Ground-state phase diagram of the hard-core lattice gas on the chain

The infinite chain has a site at every integer x, and R is the distance between two sites. Each site has an occupation n = 0 or 1, and H = Σ V nᵢnⱼ − Σ μ nᵢ, counting each pair once, with couplings labelled by symmetry class. No two particles may form a pair of class 1, 2, 3, 4 or 5.

class | R² | example | pairs per site
1 | 1 | 0 to 1 | 1
2 | 4 | 0 to 2 | 1
3 | 9 | 0 to 3 | 1
4 | 16 | −3 to 1 | 1
5 | 25 | −4 to 1 | 1
6 | 36 | −4 to 2 | 1
7 | 49 | −5 to 2 | 1
9 | 81 | −6 to 3 | 1

Bound the ground-state energy per site, E₀, for all real V₆, V₇, V₉ and μ.

With spatial averages θ = ⟨n⟩ and P = ⟨nᵢnⱼ⟩, the energy per site is E = −μθ + V₆P₆ + V₇P₇ + V₉P₉. An inequality that holds in every state of a small cluster can be averaged over all the cluster's symmetry images. That makes it a linear constraint on these moments in any configuration, periodic or not. Below, a, b, c, … are the values on a cluster's sites, in order, and brackets give the classes of their pairs.

On the straight row a at −6, b at 0, c at 1, d at 3 [bc, bd, cd excluded; ab in class 6; ac in 7; ad in 9], the integer N = b+c+d−a has ⟨N⟩ = 2θ and ⟨N²⟩ = 4θ − 2P₆ − 2P₇ − 2P₉, so N(N−1) ≥ 0 gives L₁ = θ − P₆ − P₇ − P₉ ≥ 0.
On the straight row a at −4, b at −3, c at −2, d at −1, e at 0, f at 1, g at 2, k at 3, l at 4, m at 5, add these lines, whose means follow the arrows:
  −(b + c + d + e + f + g + k + l) → −8θ
  bk + cl → 2P₆
  bl → P₇
  −am → −P₉
Over 21 allowed states the least sum is −1, so L₂ = 1 − 8θ + 2P₆ + P₇ − P₉ ≥ 0.

These, with the obvious P₆ ≥ 0, P₇ ≥ 0 and P₉ ≥ 0, enclose a polytope with 5 vertices. As E is linear, its least value at a vertex bounds E₀ from below.

vertex | k with Lₖ = 0 | θ | P₆ | P₇ | P₉ | E
I | 1 | 0 | 0 | 0 | 0 | 0
II | 1, 2 | 1/6 | 1/6 | 0 | 0 | (V₆ − μ)/6
III | 1, 2 | 1/7 | 0 | 1/7 | 0 | (V₇ − μ)/7
IV | 2 | 1/8 | 0 | 0 | 0 | −μ/8
V | 1, 2 | 1/9 | 0 | 0 | 1/9 | (V₉ − μ)/9

Periodic structures realize these:
I: the empty lattice.
II: particles only where x ≡ 0 mod 6 (6-site cell).
III: particles only where x ≡ 0 mod 7 (7-site cell).
IV: particles only where x ≡ 0 mod 8 (8-site cell).
V: particles only where x ≡ 0 mod 9 (9-site cell).

As all 5 are realized, the bound is always exact. A realized vertex is a ground state wherever no adjacent vertex (in brackets) is lower, for example:
III: μ ≥ V₇ (I), 7V₆ ≥ 6V₇ + μ (II), μ ≥ 8V₇ (IV), 7V₉ + 2μ ≥ 9V₇ (V).
IV: μ ≥ 0 (I), 4V₆ ≥ μ (II), 8V₇ ≥ μ (III), 8V₉ + μ ≥ 0 (V).
V: μ ≥ V₉ (I), 3V₆ ≥ 2V₉ + μ (II), 9V₇ ≥ 7V₉ + 2μ (III), 8V₉ + μ ≤ 0 (IV).

The last table starts from the box in which each moment has its own range, and admits the Lₖ by cluster size. It counts the region's vertices and those that a structure realizes. The searches whose results were kept took 0.1 s, with candidate clusters and inequalities already listed.

inequalities | vertices | realized | relative volume
none | 16 | 1 | 72600
up to 4 sites | 5 | 1 | 3020
up to 10 sites | 5 | 5 | 1.00